Three quarks of masses 1, 2 and 2 with linear forces alone

In the 3D continuum (ħ = 1), with no exchange symmetry imposed, H = p₁²/2 + p₂²/4 + p₃²/4 + Σ rᵢⱼ. Bound the lowest energy E at zero total momentum.

Final and intermediate bounds are rounded outwards (lower ones down, upper ones up), with their coefficients rounded in the safe direction. Gaps come from the printed numbers.

1. Sharing the kinetic energy. Each of these momenta is conjugate to its pair's separation, and is squared using p₁ + p₂ + p₃ = 0:
k₁₂ = 0.6p₁ − 0.4p₂, k₁₂² = 0.6p₁² + 0.4p₂² − 0.24p₃²
k₁₃ = 0.6p₁ − 0.4p₃, k₁₃² = 0.6p₁² − 0.24p₂² + 0.4p₃²
k₂₃ = p₂/2 − p₃/2, k₂₃² = −p₁²/4 + p₂²/2 + p₃²/2
The kinetic energy is at least 0.488k₁₂² + 0.488k₁₃² + 0.343k₂₃², term by term:
p₁²: 0.6·0.488 + 0.6·0.488 − (1/4)·0.343 ≤ 1/2
p₂²: 0.4·0.488 − 0.24·0.488 + (1/2)·0.343 ≤ 1/4
p₃²: −0.24·0.488 + 0.4·0.488 + (1/2)·0.343 ≤ 1/4

2. The pairs. H is at least the sum of three pair Hamiltonians, each its ak² plus its potential. If φu > 0 and Q = r(h − ε)(φu)/φ ≥ 0, then h ≥ ε, by Barta's inequality. The polynomial u is the series solution of Q = 0, cut off and rounded down.
As 0.488 ≥ 1/2.05, pairs 12 and 13 are each at least h/2.05, with h = −∇² + 2.05r.
ε = 3.67, φ = exp(−2.4r): Q = −ru″ − (2 − 4.8r)u′ + (4.8 − 9.43r + 2.05r²)u.
Then u = 1 + 2.4r + 2.268r² + 1.006r³ gives Q ≥ 0.002r + 0.0052r² + 2.8479r³ − 4.8372r⁴ + 2.0623r⁵ ≥ 0, as 4.8372² ≤ 4·2.8479·2.0623.
As 0.343 ≥ 1/2.92, pair 23 is at least h/2.92, with h = −∇² + 2.92r.
ε = 4.64, φ = exp(−2.7r): Q = −ru″ − (2 − 5.4r)u′ + (5.4 − 11.93r + 2.92r²)u.
Then u = 1 + 2.7r + 2.87r² + 1.43r³ gives Q ≥ 0.01r + 0.043r² + 4.532r³ − 8.680r⁴ + 4.175r⁵ ≥ 0, as 8.680² ≤ 4·4.532·4.175.
So E ≥ 3.67/2.05 + 3.67/2.05 + 4.64/2.92 ≥ 5.169.

3. A Gaussian. Take ψ = exp(−(2r₁₂² + 2r₁₃² + 3r₂₃²)/2), and read its coefficients as conductances, with Laplacian
L = [4, −2, −2; −2, 5, −3; −2, −3, 5].
With node 3 grounded, its inverse is [5, 2; 2, 4]/16.
The resistances Rᵢⱼ are 5 (12), 5 (13) and 4 (23), over 16. Each component of rᵢⱼ has the variance Rᵢⱼ/2, so ⟨r⟩ = 2√(R/π) and ⟨1/r⟩ = 2/√(πR), while ⟨pᵢ²⟩ = 3Lᵢᵢ/2. The kinetic energy is (3/4)(4 + 5/2 + 5/2) = 27/4, and Σ⟨r⟩ = 2(√5 + √5 + √4)/√(16π) ≤ 1.8258.

4. The upper bound. Stretching that state by t gives ⟨H⟩ ≤ 27/(4t²) + 1.8258t. At t = 1.95, E ≤ 5.336.

Result: 5.169 ≤ E ≤ 5.336. The gap is 9.4% of the trial state's kinetic energy, (27/4)/1.95² ≈ 1.78. Exact pair levels, which guided each ε, would give 5.317, and a basis of Gaussians gives 5.324 (both uncertified).

Second case. With no exchange symmetry imposed, H = p₁²/2 + p₂²/4 + p₃²/4 + Σ (rᵢⱼ − 1/(10rᵢⱼ)).

1. Sharing the kinetic energy. As in the last case.

2. The pairs.
As 0.488 ≥ 1/2.05, pairs 12 and 13 are each at least h/2.05, with h = −∇² − 0.205/r + 2.05r.
ε = 3.44, φ = exp(−2.5r): Q = −ru″ − (2 − 5r)u′ + (4.795 − 9.69r + 2.05r²)u.
Then u = 1 + 2.39r + 2.28r² + 1.05r³ gives Q ≥ 0.015 + 0.04005r + 0.0235r² + 3.591r³ − 5.501r⁴ + 2.152r⁵ ≥ 0, as 5.501² ≤ 4·3.591·2.152.
As 0.343 ≥ 1/2.92, pair 23 is at least h/2.92, with h = −∇² − 0.292/r + 2.92r.
ε = 4.29, φ = exp(−2.8r): Q = −ru″ − (2 − 5.6r)u′ + (5.308 − 12.13r + 2.92r²)u.
Then u = 1 + 2.65r + 2.79r² + 1.40r³ gives Q ≥ 0.008 + 0.0362r + 0.03282r² + 4.846r³ − 8.836r⁴ + 4.088r⁵ ≥ 0, as 8.836² ≤ 4·4.846·4.088.
So E ≥ 3.44/2.05 + 3.44/2.05 + 4.29/2.92 ≥ 4.825.

3. A Gaussian. Take ψ = exp(−(2r₁₂² + 2r₁₃² + 3r₂₃²)/2), and read its coefficients as conductances, with Laplacian
L = [4, −2, −2; −2, 5, −3; −2, −3, 5].
With node 3 grounded, its inverse is [5, 2; 2, 4]/16.
The resistances Rᵢⱼ are 5 (12), 5 (13) and 4 (23), over 16. The kinetic energy is (3/4)(4 + 5/2 + 5/2) = 27/4, Σ⟨1/r⟩ = 2√(16/π)·(1/√5 + 1/√5 + 1/√4) ≥ 6.2937, and Σ⟨r⟩ = 2(√5 + √5 + √4)/√(16π) ≤ 1.8258.

4. The upper bound. Stretching that state by t gives ⟨H⟩ ≤ 27/(4t²) + 1.8258t − 0.62937/t. At t = 1.9, E ≤ 5.008.

Result: 4.825 ≤ E ≤ 5.008. The gap is 9.8% of the trial state's kinetic energy, (27/4)/1.9² ≈ 1.87. Exact pair levels would give 4.979, and a basis of Gaussians gives 4.989 (both uncertified).